A gap from dropping squares of the density: one Cl–Cl σ bond and four lone pairs of Cl₂ at 2.02 Å

Cl₂, with its nuclei 2.02 Å apart along z. We keep 10 electrons in 6 delocalized RHF/cc-pVDZ orbitals, named by their main parts, and freeze the other 24. Filled in the mean field: 1 = σ(Cl1–Cl2), 2 = px(Cl1) + px(Cl2), 3 = py(Cl1) + py(Cl2), 4 = px(Cl1) − px(Cl2), 5 = py(Cl1) − py(Cl2). Empty: 6 = σ*(Cl1–Cl2).
H = Σ h_pq E_pq + ½ Σ (pq|rs) (E_pq E_rs − δ_qr E_ps), where E_pq = a†_p↑ a_q↑ + a†_p↓ a_q↓. It is defined by these rounded integrals, in millihartree, with h_pq = h_qp and (pq|rs) = (qp|rs) = (rs|pq). Any others are small, and are set to zero.
h11 = −4428, h22 = −3771, h33 = −3771, h44 = −3613, h55 = −3613, h66 = −3706
(11|11) = 557, (11|22) = 409, (11|33) = 409, (11|44) = 386, (11|55) = 386, (11|66) = 466, (22|22) = 391, (22|33) = 360, (22|44) = 386, (22|55) = 355, (22|66) = 382, (33|33) = 391, (33|44) = 355, (33|55) = 386, (33|66) = 382, (44|44) = 389, (44|55) = 356, (44|66) = 376, (55|55) = 389, (55|66) = 376, (66|66) = 438
(12|12) = 29, (13|13) = 29, (14|14) = 11, (15|15) = 11, (16|16) = 125, (23|23) = 16, (24|24) = 147, (25|25) = 14, (26|26) = 18, (34|34) = 14, (35|35) = 147, (36|36) = 18, (45|45) = 16, (46|46) = 19, (56|56) = 19
(12|46) = 21, (13|56) = 21, (14|26) = 14, (15|36) = 14, (16|24) = 107, (16|35) = 107, (23|45) = 15, (24|35) = 119, (25|34) = 14

The aim is a proved window on the lowest singlet level of one symmetry, with a gap that comes from an operator below H whose levels can be written down. The exact low levels and their states were computed first, by diagonalization. No proof relies on them, but they were used to pose the problem, and help to choose the symmetry, where to start, which bounds to try or keep and when to stop. A ket such as |222220⟩ is the normalized, spin-adapted configuration with those occupations n1, n2, …, where u and d are single electrons that raise and lower the running spin by ½ (Condon–Shortley phases, creators in orbital order). Numbers are shown rounded, so 0.00 need not be exactly zero, and bounds are rounded outwards. Any number whose inputs aren't all shown comes from unrounded values, and a list of the lowest or largest may stop within a tie.

Setting up
Every term of H conserves the parity of n2 + n4, of n3 + n5 and of n2 + n3 + n6. E₁ ≤ E₂ ≤ … are the levels of H on the 6 singlet configurations of 10 electrons with n2 + n4 even, n3 + n5 even and n2 + n3 + n6 even.
Measure energies from ⟨222220|H|222220⟩ = −21991. The mean field of |222220⟩, F_pq = h_pq + Σ_r n_r [(pq|rr) − ½(pr|rq)], has F11 = −771, F22 = −566, F33 = −566, F44 = −446, F55 = −446 and F66 = 59.
The lowest diagonal energies:
  |222220⟩ at 0
  ⟨222202|H|222202⟩ = 2F66 − 2F55 + (55|55) + (66|66) − 4(55|66) + 2(56|56) = 2·59 + 2·446 + 389 + 438 − 4·376 + 2·19 = 371
  ⟨222022|H|222022⟩ = 2F66 − 2F44 + (44|44) + (66|66) − 4(44|66) + 2(46|46) = 2·59 + 2·446 + 389 + 438 − 4·376 + 2·19 = 371
  |220222⟩ at 587

A trial state for E₁
Let ψ be the normalized lowest state in a trial space of selected configurations, with the mean μ (an upper bound), the residual r = (H − μ)ψ and the variance σ² = |r|². Select |222220⟩. Then μ = 0.0 and σ² = 17000. Adding a configuration f, with residual r and Δ = H_ff − μ, should lower μ by the second-order gain √(Δ²/4 + r²) − Δ/2 ≈ r²/Δ. Each addition cancels its share of σ², but brings new residuals.
Candidates to add:
  |222202⟩: r = 19, Δ = 371, gain 0.97, share 2%
  |222022⟩: r = 19, Δ = 371, gain 0.97, share 2%
  |022222⟩ (σ² → σ*²): r = 125, Δ = 1041, gain 15, share 92%
Add |022222⟩, the best one of these for μ. Then μ = −14.799 and σ² = 1040. Instead, |222202⟩ gives μ = −1.0, σ² = 16200; |222022⟩ gives μ = −1.0, σ² = 16200. If the first level is E and the second is at least β > μ, then ⟨(H − E)(H − β)⟩ ≥ 0 gives Temple's bound E ≥ μ − σ²/(β − μ), whose last term is the loss.

Dropping every square
For any occupations ν, put ρ_pp = n_p − ν_p and, for p < q, ρ_pq = E_pq + E_qp. With a and b running over these pairs, H = c + Σ u_a ρ_a + W, where W = ½ Σ (a|b) ρ_a ρ_b and u_pq = h_pq + Σ_r [ν_r (pq|rr) − ½(pr|rq)]. Any part of W with a positive definite matrix is a sum of squares and can be dropped, as in Onsager's argument.
Take ν from |222220⟩, so that u_pq = F_pq + ½ Σ_r (ν_r − 1)(pr|rq):
  u11 = −771 + ½(557 + 29 + 29 + 11 + 11 − 125) = −515
  u22 = −566 + ½(29 + 391 + 16 + 147 + 14 − 18) = −276.5
  u33 = −566 + ½(29 + 16 + 391 + 14 + 147 − 18) = −276.5
  u44 = −446 + ½(11 + 147 + 14 + 389 + 16 − 19) = −167
  u55 = −446 + ½(11 + 14 + 147 + 16 + 389 − 19) = −167
  u66 = 59 + ½(125 + 18 + 18 + 19 + 19 − 438) = −60.5
There W has the mean ½ Σ (pq|pq)⟨ρ_pq²⟩ = 125 + 18 + 18 + 19 + 19 = 199, so c = −199. The rounded matrix (a|b) is positive definite, by an exact check, once 0.5 is added to each (pq|pq) with p < q. As ρ_pq² ≤ 4, this shows that W ≥ −½·0.5·4·15 = −15. That leaves the one-electron operator 2590 + Σ u_pq E_pq. Rotating the orbitals within each symmetry to diagonalize u turns its diagonal into −515.0, −276.5, −276.5, −167.0, −167.0 and −60.5. The lowest fillings in this sector:
  222220, one singlet: 2590 − 2·515.0 − 2·276.5 − 2·276.5 − 2·167.0 − 2·167.0 = −214.0
  222202, one singlet: −214.0 + 2·167.0 − 2·60.5 = −1.0
  222022, one singlet: −214.0 + 2·167.0 − 2·60.5 = −1.0
So E₁ ≥ −214 and E₂ ≥ −1. With β = −1, E₁ ≥ −14.799 − 1036/13.8 = −90.

Keeping the Coulomb terms
For a diagonal bound, keep back C = ½κ Σ (pp|qq) ρ_pp ρ_qq − ½η Σ ρ_pp² from W, and borrow ½ε ρ_pq² for each p < q, with ε large enough that the rest is positive definite given Σ ρ_pp = 0. Since ρ_pq is at most m = 2 − |n_p + n_q − 2| in size, H is at least the diagonal B = c + Σ u_pp ρ_pp + C − Σ |u_pq| m − ½ε Σ m². Scan 21 pairs of κ and η. With β for level 2 of B, these rows have the best pair and some others:
  κ = 0 and η = 0: ε = 0.5, β = 9
  κ = 0.5 and η = 5: ε = 0.5, β = 64
  κ = 0.8 and η = 5: ε = 0.5, β = 109
  κ = 1 and η = 5: ε = 0.5, β = 139
  κ = 1 and η = 10: ε = 0.5, β = 119
  κ = 1 and η = 20: ε = 0.5, β = 79
  κ = 1 and η = 40: ε = 0.5, β = −1
With κ = 1 and η = 5, an exact check allows ε = 0.5, and B is lowest in this sector for these occupations:
  222220, one singlet: −199 + 0 + 0 + 0 − 5 = −204
  222202, one singlet: −199 + 213 + 130 + 0 − 5 = 139
  222022, one singlet: −199 + 213 + 130 + 0 − 5 = 139
So E₁ ≥ −204 and E₂ ≥ 139. With β = 139, E₁ ≥ −14.799 − 1040/154 = −21.6.
Keeping squares within bonds was also tried, and gives β = −79.5 (computed), so it isn't used. Treating the lowest few configurations exactly was also tried, and gives β = 200 in the best try (computed), but the simpler bounds above are kept.

Improving the trial state for E₁
Candidates to add:
  |222202⟩: r = 0.993·19 − 0.118·11 = 17.6, Δ = 386, gain 0.80, share 30%
  |222022⟩: r = 0.993·19 − 0.118·11 = 17.6, Δ = 386, gain 0.80, share 30%
  |220222⟩: r = 0.993·18 − 0.118·29 = 14.5, Δ = 602, gain 0.35, share 20%
  |202222⟩: r = 0.993·18 − 0.118·29 = 14.5, Δ = 602, gain 0.35, share 20%
Add |222202⟩, |222022⟩ and |220222⟩, the best three of these for the window. Then μ = −16.434 and σ² = 54.3. So E₁ ≥ −16.43398 − 54.3/155.4 = −16.784.

Result
So E₁ lies in [−16.784, −16.433], a window of 0.351. Diagonalization gives E₁ = −16.5333 and E₂ = 292 (computed).
Temple's loss with each β, for the states with σ² = 1036 and 54.3:
  no squares kept, β = −1: 75 and 3.5
  Coulomb terms, β = 139: 6.7 and 0.35
  the exact E₂, β = 292: 3.4 and 0.18

A second case: one Cl–Cl σ bond and three lone pairs of Cl₂ at 1.77 Å

Cl₂, with its nuclei 1.77 Å apart along z. We keep 8 electrons in 5 localized RHF/cc-pVDZ orbitals, and freeze the other 26. Filled in the mean field: 1 = s(Cl2), 2 = σ(Cl1–Cl2), 3 = p(Cl1), 4 = p(Cl2). Empty: 5 = σ*(Cl1–Cl2).
Now H has these integrals:
h11 = −3816, h22 = −4105, h33 = −2908, h44 = −3371, h55 = −3012, h12 = −317, h15 = 184, h25 = 190, h34 = −138
(11|11) = 616, (11|22) = 403, (11|33) = 242, (11|44) = 527, (11|55) = 404, (22|22) = 666, (22|33) = 433, (22|44) = 433, (22|55) = 512, (33|33) = 536, (33|44) = 270, (33|55) = 397, (44|44) = 536, (44|55) = 397, (55|55) = 458
(12|12) = 24, (13|13) = 1, (14|14) = 107, (15|15) = 52, (23|23) = 26, (24|24) = 26, (25|25) = 113, (34|34) = 4, (35|35) = 21, (45|45) = 21
(11|12) = −8, (11|15) = 39, (11|25) = −111, (11|34) = −3, (22|12) = 48, (22|15) = −71, (22|34) = 24, (33|12) = 10, (33|15) = −46, (33|25) = 93, (33|34) = 5, (44|12) = 23, (44|15) = −13, (44|25) = −93, (44|34) = 5, (55|12) = 21, (55|15) = −35, (55|34) = 9
(12|15) = −31, (12|25) = −17, (12|34) = 6, (13|14) = −7, (13|23) = −2, (13|24) = 1, (13|35) = −2, (13|45) = −2, (14|23) = 14, (14|24) = 24, (14|35) = −1, (14|45) = −19, (15|25) = −8, (15|34) = −8, (23|24) = 15, (23|35) = 20, (23|45) = −5, (24|35) = 5, (24|45) = −20

The aim is a proved window on the lowest singlet level of one symmetry, with a gap that comes from an operator below H whose levels can be written down. Again the exact levels and states were used to pose the problem, and help to choose the symmetry, where to start, which bounds to try or keep and when to stop.

Setting up
Every term of H conserves the parity of n3 + n4. E₁ ≤ E₂ ≤ … are the levels of H on the 9 singlet configurations of 8 electrons with n3 + n4 even.
Measure energies from ⟨22220|H|22220⟩ = −17190. The mean field of |22220⟩ has F11 = −988, F22 = −977, F33 = −513, F44 = −512, F55 = 201, F12 = −233 and F34 = −94, with the rest at most 1 in size.
The lowest diagonal energies:
  |22220⟩ at 0
  ⟨22ud2|H|22ud2⟩ = 2F55 − F33 − F44 + (55|55) + (33|44) − 2(33|55) − 2(44|55) + (34|34) + (35|35) + (45|45) = 2·201 + 513 + 512 + 458 + 270 − 2·397 − 2·397 + 4 + 21 + 21 = 613 (p(Cl1) p(Cl2) → σ*²)
  ⟨22202|H|22202⟩ = 2F55 − 2F44 + (44|44) + (55|55) − 4(44|55) + 2(45|45) = 2·201 + 2·512 + 536 + 458 − 4·397 + 2·21 = 874 (p(Cl2)² → σ*²)
  ⟨22022|H|22022⟩ = 2F55 − 2F33 + (33|33) + (55|55) − 4(33|55) + 2(35|35) = 2·201 + 2·513 + 536 + 458 − 4·397 + 2·21 = 876 (p(Cl1)² → σ*²)

A trial state for E₁
Select |22220⟩. Then μ = 0.0 and σ² = 16500.
Candidates to add:
  |22202⟩: r = 21, Δ = 874, gain 0.50, share 3%
  |22022⟩: r = 21, Δ = 876, gain 0.50, share 3%
  |20222⟩ (σ² → σ*²): r = 113, Δ = 1658, gain 7.7, share 77%
  |02222⟩ (s(Cl2)² → σ*²): r = 52, Δ = 1940, gain 1.4, share 16%
Add |20222⟩ and |02222⟩, the best two of these for μ. Then μ = −8.96 and σ² = 2220.

Dropping every square
Take ν from |22220⟩, so that u_pq = F_pq + ½ Σ_r (ν_r − 1)(pr|rq):
  u11 = −988 + ½(616 + 24 + 1 + 107 − 52) = −640
  u22 = −977 + ½(24 + 666 + 26 + 26 − 113) = −662.5
  u33 = −513 + ½(1 + 26 + 536 + 4 − 21) = −240
  u44 = −512 + ½(107 + 26 + 4 + 536 − 21) = −186
  u55 = 201 + ½(52 + 113 + 21 + 21 − 458) = 75.5
  u12 = −233 + ½(−8 + 48 − 2 + 24 + 8) = −198
  u15 = 19, u25 = −16.5, u34 = −85
There W has the mean ½ Σ (pq|pq)⟨ρ_pq²⟩ = 52 + 113 + 21 + 21 = 207, so c = −207. The rounded matrix (a|b) is positive definite, by an exact check, once 0.5 is added to each (pq|pq) with p < q. As ρ_pq² ≤ 4, this shows that W ≥ −½·0.5·4·10 = −10. That leaves the one-electron operator 3240 + Σ u_pq E_pq. Rotating the orbitals within each symmetry to diagonalize u turns its diagonal into −454.1, −849.6, −302.2, −123.8 and 76.7. The lowest fillings in this sector:
  22220, one singlet: 3240 − 2·454.1 − 2·849.6 − 2·302.2 − 2·123.8 = −219.4
  22202, one singlet: −219.4 + 2·123.8 + 2·76.7 = 181.6
  12221, one singlet: −219.4 + 454.1 + 76.7 = 311.4
So E₁ ≥ −220 and E₂ ≥ 181. With β = 181, E₁ ≥ −8.96 − 2220/190 = −20.7.

Keeping the Coulomb terms
Scan 21 pairs of κ and η. With β for level 2 of B, these rows have the best pair and some others:
  κ = 0 and η = 0: ε = 0.5, β = 142
  κ = 0.5 and η = 0: ε = 55, β = −94
  κ = 0.8 and η = 0: ε = 279.5, β = −1770
  κ = 1 and η = 5: ε = 6240.5, β = −49398
  κ = 1 and η = 10: ε = 3066.5, β = −24026
  κ = 1 and η = 20: ε = 1479.5, β = −11370
  κ = 1 and η = 40: ε = 686, β = −5102
With κ = 0 and η = 0, an exact check allows ε = 0.5, and B is lowest in this sector for these occupations:
  22220, one singlet: −207 + 0 + 0 − 71 − 4 = −282
  22202, one singlet: −207 + 523 + 0 − 170 − 4 = 142
  22112, one singlet: −207 + 577 + 0 − 170 − 2.5 = 197.5
So E₁ ≥ −282 and E₂ ≥ 142. With β = 142, E₁ ≥ −8.96 − 2220/151 = −23.7.

Giving the squares back to the lowest configurations
On |22220⟩, |22202⟩, |22ud2⟩, |22022⟩, |u222d⟩ and |2u22d⟩, B is −282, 142, 197.5, 250, 253.5 and 278.5, whereas H_ff is 0, 874, 613, 876, 889 and 892. On the rest, B ≥ 785. Of six such sets of lowest configurations that were tried, this one best combines a wide gap with a small matrix.
Let i and j run over a model space, and on the span of the other configurations let H be at least a diagonal matrix with entries b_f > e. Completing the square in their amplitudes folds them into the effective Hamiltonian M_ij = H_ij − Σ_f H_if H_fj/(b_f − e) (Löwdin's partitioning). As H − e has no more negative eigenvalues than M − e, and M falls as e rises, level k is at least the lesser of e and M's k-th eigenvalue.
Fold into |22220⟩, |22202⟩, |22ud2⟩, |22022⟩, |u222d⟩ and |2u22d⟩, with b_f = B_f and e = 520. This e is a round value near the best one, which was found numerically. The largest terms:
  |20222⟩: couplings 113, 26, −21, 26, 24, −1.4; H_ff = 1658, b_f − e = 316
  |ud222⟩: couplings 11, −34, 15, 2.8, −141, −54; H_ff = 1585, b_f − e = 292.5
  |02222⟩: couplings 52, 107, 9.9, 1, −103, 44; H_ff = 1940, b_f − e = 266
Then:
  M11 = 0 − 113²/316 − 52²/266 − 11²/292.5 = −51
  M22 = 874 − 107²/266 − 34²/292.5 − 26²/316 = 825
  M33 = 613 − 21²/316 − 15²/292.5 − 9.9²/266 = 610
  M44 = 876 − 26²/316 − 2.8²/292.5 − 1²/266 = 874
  M12 = 21 − 52·107/266 − 113·26/316 + 11·34/292.5 = −8
M's lower triangle:
  |22220⟩: −51
  |22202⟩: −8, 825
  |22ud2⟩: 5, −115, 610
  |22022⟩: 11, 2, −113, 874
  |u222d⟩: 18, 50, 10, 3, 779
  |2u22d⟩: −7, 4, 1, −28, 187, 875
Its lowest eigenvalues are −52, 523, 636, 837 and 940. So E₂ ≥ 520. With β = 520, E₁ ≥ −8.96 − 2220/529 = −13.2.
Keeping squares within bonds was also tried, and gives β = −53 (computed), so it isn't used.

Improving the trial state for E₁
Candidates to add:
  |22202⟩: r = 0.9974·21 − 0.0258·107 − 0.067·26 = 16.44, Δ = 883, gain 0.31, share 12%
  |22022⟩: r = 0.997·21 − 0.067·26 − 0.026 = 19.17, Δ = 885, gain 0.415, share 17%
  |ud222⟩ (s(Cl2) σ → σ*²): r = 0.06724·326.7 + 0.997·11.31 + 0.0258·247.5 = 39.63, Δ = 1594, gain 0.985, share 71%
Add |22022⟩ and |ud222⟩, the best two of these for the window. Then μ = −10.41 and σ² = 332. So E₁ ≥ −10.41 − 332/530 = −11.04.

Result
So E₁ lies in [−11.04, −10.41], a window of 0.63. Diagonalization gives E₁ = −10.826 and E₂ = 535 (computed).
Temple's loss with each β, for the states with σ² = 2220 and 332:
  no squares kept, β = 181: 12 and 1.7
  Coulomb terms, β = 142: 15 and 2.2
  folding, β = 520: 4.2 and 0.63
  the exact E₂, β = 535: 4.1 and 0.61